Can H₆⁵⁺ as a triangle with spokes hold together at any size?

Nuclei 1–3 (charge 1) are at height z = 0, 0.6a from the z axis, at azimuths 0°, 120° and 240°; nuclei 4–6 (charge 1) are at height z = 0, 1.2a from the z axis, at azimuths 0°, 120° and 240°. They are held fixed. An electron in ℝ³, at distances r₁, …, r₆ from them, has H = −½Δ − 1/r₁ − … − 1/r₆ in atomic units. Does its ground energy E(a), plus the nuclear repulsion, ever fall below hydrogen's −0.5? If the charges are multiplied by t, below which t* does some size fall under the scaled atom's −0.5t²?

Bounds are rounded outwards (lower ones down, upper ones up), with coefficients of −1/a² rounded up and sizes after "up to" rounded down. The gap comes from the printed bounds.

The point group D₃h makes the sites within {1–3} and {4–6} equivalent. The repulsion is u/a with u = 3/0.6 + 3/1.04 + 6/1.59 + 3/2.08, which with exact distances is between 13.1 and 13.2. So H₆⁵⁺ can be bound only where B = a(−0.5 − E) exceeds u.

Large a. For any vector field F, ‖∇ψ + Fψ‖² ≥ 0 shows that E is above the least value of W = potential + ½div F − ½F². Take F radial, of size Z(1 − r²/(0.3a)²), within 0.3a of each nucleus Z, and zero elsewhere. There the other charges Z′, at distances xa, attract by at most Φ/a + Gr/a², with Φ = Σ Z′/x and G = Σ Z′/(x(x − 0.3)). So W ≥ −Z²/2 − Φ/a − Gr/a² + (Z²r²/2 − 2Zr)/(0.3a)². Minimizing over r leaves −Z²/2 − Φ/a − (2 + 0.09G/Z)²/(0.18a²). Outside, W is harmonic, and it jumps up on leaving a sphere, so it is no lower. With exact distances and Φ and G rounded up, E is above the least of these:
site 1: Φ = 1/0.6 + 2/1.04 + 2/1.59 ≈ 4.86 and G = 1/(0.6×0.3) + 2/(1.04×0.739) + 2/(1.59×1.29) ≈ 9.14, giving −0.5 − 4.86/a − 44.3/a²;
site 4: Φ = 1/0.6 + 2/1.59 + 2/2.08 ≈ 3.89 and G = 1/(0.6×0.3) + 2/(1.59×1.29) + 2/(2.08×1.78) ≈ 7.08, giving −0.5 − 3.89/a − 38.7/a².

Small a. E rises with a (Lieb–Simon) from the united atom's −18, so B ≤ u up to a = 13.1/17.5 ≥ 0.74. Birman–Schwinger floors carry that on. They keep 3 shells of Sturmians a site, and overstate the attraction by giving all later shells the next one's strength, 1/4:
E(0.74) ≥ −6.23 covers a ≤ 13.1/5.73, so up to 2.2.
E(2.2) ≥ −3.16 covers a ≤ 13.1/2.66, so up to 4.9.
E(4.9) ≥ −2.57 covers a ≤ 13.1/2.07, so up to 6.3.
From 6.3 on, the large-a formula gives B ≤ 11.9 ≤ 13.1. So no size of this H₆⁵⁺ is bound. With 1 and 2 shells the steps only get to 2.2 and 4.2. It takes 3 steps with 3 shells (30 ms) and 2 steps with 4 shells (40 ms).

Charges times t, at size a/t, have t² times the energy and t³ times the repulsion, so t* = sup B/u. (Below it the cluster beats one atom and bare nuclei, though it may still break up in other ways.) The floors below use 17 shells, or where starred Neumann bracketing with a sphere around each nucleus. Between rows E rises, and a²E lies above its chord, being a minimum of functions linear in a. That gives a ceiling on B throughout the stretch from the row before. The last column, from Gaussians, is uncertified.
a | E ≥ | B ≤ | B ≤, throughout | B ≈
0.75 | −6.108 | 4.21 | 4.59 | 4.20
1.5 | −3.752 | 4.88 | 4.88 | 4.88
2.25 | −2.760 | 5.09 | 5.09 | 5.08
3 | −2.213 | 5.14 | 5.15 | 5.13
3.75 | −1.867 | 5.13 | 5.16 | 5.12
4.5 | −1.632 | 5.10 | 5.14 | 5.07
6 | −1.339 | 5.04 | 5.13 | 4.98
7.5 | −1.169 | 5.02 | 5.07 | 4.91
9 | −1.064 | 5.08 | 5.09 | 4.88
12 | −0.9461 | 5.36 | 5.38 | 4.85
15 | −0.8883 | 5.83 | 5.83 | 4.85
18 | −0.8581 | 6.45 | 6.45 | 4.85
22.5 | −0.7986* | 6.72 | 6.76 | 4.85
30 | −0.7073* | 6.22 | 6.79 | 4.85
Beyond 30, the large-a formula gives B ≤ 6.34. At a = 3 a Sturmian trial function has E ≤ −2.207, so B reaches 5.12. The ceiling 6.79 comes from 22.5 ≤ a ≤ 30, where B is really about 4.85, so most of the slack there is in the floors. So 5.12/13.2 ≤ t* ≤ 6.79/13.1, or t* is in [0.387, 0.519], a gap of 34% of the lower end.